Vibrational levels v = 0 to 6 of ⁷Li³²S⁻

The ¹Σ⁺ state of ⁷Li³²S⁻, not rotating, is modelled in cm⁻¹ on the whole line by

H = −5.743 d²/dx² + V, V = 17080y² + 900y³ + 100y⁴ − 300y⁵ + 300y⁶, y = 1 − e⁻ˣ < 1.

Here x = 1.4(r − 2.084) for a bond length r in Å, and the reduced mass 5.7535 u gives the kinetic coefficient K = 5.743. V was fitted to CCSD(T)/def2-TZVPPD energies from 1.74 to 2.64 Å (rms error 2 cm⁻¹ about its unrounded minimum) and made to keep a single well outside that range; the rounded numbers define H.

Enclose the eigenvalues E₀ < … < E₆. Could a single Morse curve have these 7 levels? All claims are about this model, not about experiment.

Bounds, including derived ones and any figure marked "at least", are rounded outwards (lower ones down, upper ones up). Unless stated otherwise, widths and differences come from the printed numbers.

A lower bound on E₆ from a trial function needs one on E₇ first. The Morse curve M = 17000(y + 0.006)² − 33 lies under V, since V − M ≈ 32.39 − 204y + 80y² + 900y³ + 100y⁴ − 300y⁵ + 300y⁶ is never negative for y ≤ 1 (Sturm's theorem). Its levels, 628.6687(v + ½) − 5.743(v + ½)² − 33, are lower bounds by the min–max principle: E₀ ≥ 279.8, E₁ ≥ 897.0, E₂ ≥ 1502.7, E₃ ≥ 2096.9, E₄ ≥ 2679.7, E₅ ≥ 3250.9, E₆ ≥ 3810.7 and E₇ ≥ 4358.9.

As trial functions take φ_v = exp(−(54.38 − v)x − 54.7e⁻ˣ) L_v^(108.76 − 2v)(109.4e⁻ˣ), with L a Laguerre polynomial. They are the eigenfunctions of a Morse curve close to 17184(y + 0.00329)², and their mean energies ε and variances σ² are rational. Kato's inequalities, ε − σ²/(β − ε) ≤ E_v ≤ ε + σ²/(ε − α) for E_(v−1) ≤ α < ε < β ≤ E_(v+1), pass each level's best bound so far to its neighbour. Going down, the first step is 3848.571 − 344.8/(4358.9 − 3848.571) for E₆. Going up from E₀ ≤ 311.98, the first step is 927.730 + 168.3/615.75 for E₁.

v | ε | σ² | lower | upper
0 | 311.973 | 76.78 | 311.84 | 311.98
1 | 927.730 | 168.3 | 927.45 | 928.01
2 | 1532.983 | 169.7 | 1532.69 | 1533.27
3 | 2127.713 | 141.7 | 2127.46 | 2127.96
4 | 2711.899 | 134.9 | 2711.66 | 2712.14
5 | 3285.525 | 191.1 | 3285.18 | 3285.86
6 | 3848.571 | 344.8 | 3847.89 | 3849.19

Lehmann's method uses all functions at once: if (H − λ)(H − 4358.9) is negative on a j-dimensional space, at least j levels lie between λ and 4358.9, and as at most 7 lie below that, E_(7−j) > λ. Take exp(−(48.38 + k)x − 54.7e⁻ˣ) for k = 0, …, N − 1, which span φ₀ to φ₆ at N = 7. With Ritz values from above, the widths for some of the levels, in parts per million of the fundamental (615.9 cm⁻¹), are as follows. The first row is the table above, and the others are taken before rounding. Only the first row's time includes optimizing the exponents.

functions | E₀ | E₁ | E₃ | E₄ | E₅ | E₆ | time
one each | 230 | 910 | 810 | 780 | 1100 | 2100 | 700 ms
N = 7 | <0.001 | 0.043 | 19 | 99 | 220 | 880 | 7 ms
N = 11 | <0.001 | <0.001 | <0.001 | 0.0014 | 0.0091 | 3.1 | 10 ms
N = 15 | <0.001 | <0.001 | <0.001 | <0.001 | <0.001 | <0.001 | 10 ms

For v = 2 and 3, ε is provably below E_v (by up to 0.024), so the mean alone would have been a false upper bound. The best of these enclosures for ⁷Li³²S⁻, rounded outwards, are:

v | E_v | E_v − 2E_(v−1) + E_(v−2)
0 | [311.85309, 311.85310] | –
1 | [927.70758, 927.70759] | –
2 | [1533.00659, 1533.00660] | [−10.55550, −10.55546]
3 | [2127.73707, 2127.73708] | [−10.56855, −10.56851]
4 | [2711.88518, 2711.88519] | [−10.58239, −10.58235]
5 | [3285.43636, 3285.43637] | [−10.59695, −10.59691]
6 | [3848.37542, 3848.37543] | [−10.61214, −10.61210]

A Morse spectrum has equal second differences, so these levels are not one. Extrapolating it from the lowest three gives 15E₂ − 24E₁ + 10E₀ for v = 6. That lies in [3848.64759, 3848.64808], and is too high by at least 0.27 cm⁻¹.

Gaps and ratios use the printed bounds unless stated. Intermediate decimals and uncertified values are each rounded from full precision.